Grand potential of free fermions on the stacked triangular lattice with two types of bond at T = 1/2

The infinite stacked triangular lattice has a site at each integer (r₁,r₂,r₃). Sites that differ by (1,0,0), (0,1,0) or (1,−1,0) share a bond of type 1, and those that differ by (0,0,1) share a bond of type 2. Spinless fermions hop with the one-particle matrix h, whose elements are −1 on type 1 and −2 on type 2, with site energies 1 measured from the chemical potential. With Boltzmann's constant 1, bound W = 1/2 − T ln 2 − Ω, where Ω is the grand potential per site.

Bounds are rounded outwards (lower ones down, upper ones up), and the gaps between them come from the printed numbers.

Over h's eigenvalues ε, Ω = ⟨ε⟩/2 − T⟨ln 2cosh(ε/2T)⟩. So W is the mean of g(x) = (1/2) ln cosh(√x) over the spectrum of x = h². As a sum of T ln(1 + x/ν²) over Matsubara frequencies ν, g has derivatives of alternating sign. The largest absolute row sum of h is 11, so x ≤ 121.

Summing the squares in a row of hᵏ gives the diagonal of h²ᵏ.
h²: 2×2² + 7×1² = 15; h⁴: 15² + 16×4² + 6×2² + 6×1² = 511; h⁶: 2×66² + 6×36² + 31² + 26×12² + 2×8² + 12×6² + 18×3² + 6×1² = 21921; h⁸: 511² + 2×232² + 12×192² + 2×152² + 6×132² + 6×64² + 12×48² + 14×32² + 48×24² + 2×16² + 24×8² + 6×6² + 24×4² + 6×1² = 1058751.

For k = 0, 1, …, the moments mₖ = ⟨xᵏ⟩ begin 1, 15, 511, 21921, 1058751, 55318945, 3067544305, 178529055615. The means of (121 − x)xᵏ begin 106, 1304, 39910, 1593690, 72789926, 3626048040.

A Gauss, Radau or Lobatto rule replaces the spectrum by a few weighted nodes with the same moments up to order K, fixing none, one or both ends of x's range as nodes. The others are the roots of a polynomial that is orthogonal under the weight which vanishes at those ends. The rule integrates a Hermite interpolant of g, whose remainder has one sign, so rules with a node at 0 give lower bounds and the others upper bounds.
K = 1: Lobatto gives (106/121) g(0) + (15/121) g(121), so W ≥ 0.638.
   Gauss gives g(15), so W ≤ 1.591.
K = 2: Radau gives (286/511) g(0) + (225/511) g(511/15), so W ≥ 1.132.
   Radau gives 0.9752 g(652/53) + (143/5761) g(121) ≈ 1.373 + 0.128, so W ≤ 1.501.
K = 3: Lobatto gives 0.5239 g(0) + 0.47134 g(30.606) + 0.0047462 g(121) ≈ 0 + 1.140 + 0.024, so W ≥ 1.164.
   Gauss, from the roots of 13x² − 648x + 3077, gives 0.75304 g(5.3152) + 0.24696 g(44.531) ≈ 0.6108 + 0.7384, so W ≤ 1.350.
K = 4: Radau, from the roots of 33847x² − 2339817x + 30245760, gives 0.4114 g(0) + 0.44824 g(17.212) + 0.14032 g(51.917) ≈ 0 + 0.7745 + 0.4569, so W ≥ 1.231.
   Radau, from the roots of 632511x² − 29222125x + 121340915, gives 0.72136 g(4.613) + 0.27758 g(41.59) + 0.0010643 g(121) ≈ 0.530 + 0.799 + 0.005, so W ≤ 1.334.

Gaps are relative to the last row's midpoint, W ≈ 1.27, and some odd K are skipped.
K | W ≥ | W ≤ | gap/W
5 | 1.240 | 1.302 | 4.9%
6 | 1.258 | 1.297 | 3.1%
7 | 1.261 | 1.286 | 2.0%
8 | 1.268 | 1.284 | 1.3%
10 | 1.2718 | 1.2782 | 0.50%
12 | 1.2734 | 1.2762 | 0.22%
14 | 1.2741 | 1.2753 | 0.094%
These rules and 14 exact moments took 0.1 s. The high-temperature series begins 15/4 − 511/24 + 7307/30 − 1999863/560 ≈ −3345, with growing terms. At K = 8, knowing only x ≤ 242 gives W ≤ 1.285, and having no ceiling W ≤ 1.286, which multiply the gap by 1.1 and 1.1.

Now reverse the hopping's sign on the (0,1,0) bonds.
h²: 2×2² + 7×1² = 15; h⁴: 15² + 22×4² + 6×2² + 6×1² = 607; h⁶: 2×66² + 55² + 6×48² + 12×24² + 32×12² + 6×9² + 2×8² + 12×6² + 12×3² + 6×1² = 38241.
The moments become 1, 15, 607, 38241, 2982015, 259367905, …, first differing at m₂. With the same K for both models, it takes K = 11 to prove that this lowers Ω, by W ≥ 1.2769 against the old bound, W ≤ 1.2765.